Interstitial ordering on the fluorite lattice, with V₁, V₂, V₃′, ε_A and ε_B

The infinite fluorite lattice has sites (0,0,0) of type A and (1,1,−1), (1,1,1) of type B, repeated with periods (2,2,0), (2,0,2) and (0,2,2), with metric R² = x² + y² + z². Each site has an occupation n = 0 or 1, and H = Σ V nᵢnⱼ, counting each pair once, with couplings labelled by symmetry class. A particle also costs ε_A on type A and ε_B on type B. The particles model guest atoms in the octahedral (A) and tetrahedral (B) holes of an fcc metal, ignoring any lower symmetry of the host.

class | R² | example | pairs per site
1 | 3 | (0,0,0) to (1,1,1), A–B | 8/3
2 | 4 | (−1,1,1) to (1,1,1), B–B | 2
3′ | 8 | (0,0,0) to (2,2,0), A–A | 2

Bound the least energy per site E₀ at each filling θ from 0 to 1, for (V₁, V₂, V₃′, ε_A, ε_B) = (8, 4, −3, 0, 5), (3, 1, 1, 1, 0) and (10, −6, 4, 7, 0).

With spatial averages θ = ⟨n⟩ and P = ⟨nᵢnⱼ⟩, the energy per site is E = (8/3)V₁P₁ + 2V₂P₂ + 2V₃′P₃′ + (1/3)ε_A θ_A + (2/3)ε_B θ_B. An inequality that holds in every state of a small cluster can be averaged over all the cluster's symmetry images. That makes it a linear constraint on these moments in any configuration, periodic or not. Below, a, b, c, … are the values on a cluster's sites, in order, and brackets give the classes of their pairs. Coexisting domains of two structures attain the chord between their points (θ, E). Kanamori's method proves a chord to be E₀ by writing E minus the chord as a sum of nonnegative terms. Overall θ = (θ_A + 2θ_B)/3.

For (8, 4, −3, 0, 5), E = (10/3)θ_B + (64/3)P₁ + 8P₂ − 6P₃′. A search of periodic cells suggests these structures, with moments (θ_A, θ_B, P₁, P₂, P₃′):
I: the empty lattice; (0, 0, 0, 0, 0); θ = 0, E = 0
II: particles on type A and vacancies on type B; (1, 0, 0, 0, 1); θ = 1/3, E = −6
III: vacancies only where x + y + z ≡ 3 mod 4 (3-site cell); (1, 1/2, 1/2, 0, 1); θ = 2/3, E = 19/3
IV: the full lattice; (1, 1, 1, 1, 1); θ = 1, E = 80/3

On the pair a (0,0,0), b (2,2,0) [types AA; in class 3′], L₁ = ⟨a(1−b)⟩ = θ_A − P₃′ ≥ 0.
Chord I–II is exact, as E + 18θ = 6L₁ + (46/3)θ_B + (64/3)P₁ + 8P₂ ≥ 0.
On (0,0,0), (1,1,1) [types AB; in class 1], L₂ = ⟨(1−a)(1−b)⟩ = 1 − θ_A − θ_B + P₁ ≥ 0.
On the triangle a (0,0,0), b (−1,1,1), c (1,1,1) [types ABB; ab, ac in class 1; bc in 2], the integer N = a+b+c has ⟨N⟩ = θ_A + 2θ_B and ⟨N²⟩ = θ_A + 2θ_B + 4P₁ + 2P₂, so (N−1)(N−2) ≥ 0 gives L₃ = 1 − θ_A − 2θ_B + 2P₁ + P₂ ≥ 0.
Chord II–III is exact, as E − (37θ − 55/3) = 6L₁ + (46/3)L₂ + 3L₃ + 5P₂ ≥ 0.
On (−1,1,1), (1,1,1) [types BB; in class 2], L₄ = ⟨(1−a)(1−b)⟩ = 1 − 2θ_B + P₂ ≥ 0.
Chord III–IV is exact, as E − (61θ − 103/3) = L₁ + (64/3)L₂ + 8L₄ + 5(1 − P₃′) ≥ 0.

So at chemical potential μ the ground state has θ = 1/3 for −18 < μ < 37 and θ = 2/3 for 37 < μ < 61. A linear program at fixed θ also bounds E₀, starting from the range that the one-site moments leave each term alone (Fréchet's inequalities). At the θ of II and III these already give E₀ ≥ −6 and 19/3, which they attain. The L add nothing there.

For (3, 1, 1, 1, 0), E = (1/3)θ_A + 8P₁ + 2P₂ + 2P₃′. The candidates are:
I: θ = 0, E = 0
V: particles only where x + y + z ≡ 3 mod 4 (3-site cell); (0, 1/2, 0, 0, 0); θ = 1/3, E = 0
VI: vacancies on type A and particles on type B; (0, 1, 0, 1, 0); θ = 2/3, E = 2
VII: vacancies only at (0,0,0), (2,2,0), (0,2,2), with periods (4,0,0), (0,4,0), (0,0,4) (12-site cell); (1/4, 1, 1/4, 1, 0); θ = 3/4, E = 49/12
VIII: vacancies only where y ≡ 0 mod 4 (6-site cell); (1/2, 1, 1/2, 1, 1/6); θ = 5/6, E = 13/2
IX: vacancies only at (0,0,0), with periods (4,0,0), (0,4,0), (0,0,4) (12-site cell); (3/4, 1, 3/4, 1, 1/2); θ = 11/12, E = 37/4
IV: θ = 1, E = 37/3

Chord I–V is exact, as E = (1/3)θ_A + 8P₁ + 2P₂ + 2P₃′ ≥ 0.
Chord V–VI is exact, as E − (6θ − 2) = (5/3)L₃ + (1/3)L₄ + (14/3)P₁ + 2P₃′ ≥ 0.
Chord VI–VII is exact, as E − (25θ − 44/3) = 8L₂ + 2L₄ + (14/3)(1 − θ_B) + 2P₃′ ≥ 0.
On the regular tetrahedron a (0,0,0), b (2,2,0), c (2,0,2), d (0,2,2) [types AAAA; all pairs in class 3′], N = a+b+c+d has ⟨N⟩ = 4θ_A and ⟨N²⟩ = 4θ_A + 12P₃′, so (N−1)(N−2) ≥ 0 gives L₅ = 1 − 4θ_A + 6P₃′ ≥ 0.
Chord VII–VIII is exact, as E − (29θ − 53/3) = 8L₂ + 2L₄ + (1/3)L₅ + (22/3)(1 − θ_B) ≥ 0.
On the sites of L₅, N = a+b+c+d has ⟨N⟩ = 4θ_A and ⟨N²⟩ = 4θ_A + 12P₃′, so (N−2)(N−3) ≥ 0 gives L₆ = 3 − 8θ_A + 6P₃′ ≥ 0.
Chord VIII–IX is exact, as E − (33θ − 21) = 8L₂ + 2L₄ + (1/3)L₆ + 10(1 − θ_B) ≥ 0.
On the sites of L₁, L₇ = ⟨(1−a)(1−b)⟩ = 1 − 2θ_A + P₃′ ≥ 0.
Chord IX–IV is exact, as E − (37θ − 74/3) = 8L₂ + 2L₄ + 2L₇ + (38/3)(1 − θ_B) ≥ 0.
So θ = 1/3 for 0 < μ < 6, θ = 2/3 for 6 < μ < 25, θ = 3/4 for 25 < μ < 29, θ = 5/6 for 29 < μ < 33 and θ = 11/12 for 33 < μ < 37.

For (10, −6, 4, 7, 0), E = (7/3)θ_A + (80/3)P₁ − 12P₂ + 8P₃′. The candidates are:
I: θ = 0, E = 0
VI: θ = 2/3, E = −12
VII: θ = 3/4, E = −19/4
VIII: θ = 5/6, E = 23/6
IX: θ = 11/12, E = 55/4
IV: θ = 1, E = 25

On the sites of L₄, L₈ = ⟨a(1−b)⟩ = θ_B − P₂ ≥ 0.
Chord I–VI is exact, as E + 18θ = 12L₈ + (25/3)θ_A + (80/3)P₁ + 8P₃′ ≥ 0.
Chord VI–VII is exact, as E − (87θ − 70) = (80/3)L₂ + (94/3)(1 − θ_B) + 12(1 − P₂) + 8P₃′ ≥ 0.
Chord VII–VIII is exact, as E − (103θ − 82) = (80/3)L₂ + (4/3)L₅ + 42(1 − θ_B) + 12(1 − P₂) ≥ 0.
Chord VIII–IX is exact, as E − (119θ − 286/3) = (80/3)L₂ + (4/3)L₆ + (158/3)(1 − θ_B) + 12(1 − P₂) ≥ 0.
Chord IX–IV is exact, as E − (135θ − 110) = (80/3)L₂ + 8L₇ + (190/3)(1 − θ_B) + 12(1 − P₂) ≥ 0.
So θ = 2/3 for −18 < μ < 87, θ = 3/4 for 87 < μ < 103, θ = 5/6 for 103 < μ < 119 and θ = 11/12 for 119 < μ < 135.

The searches whose results were kept took 0.9 s.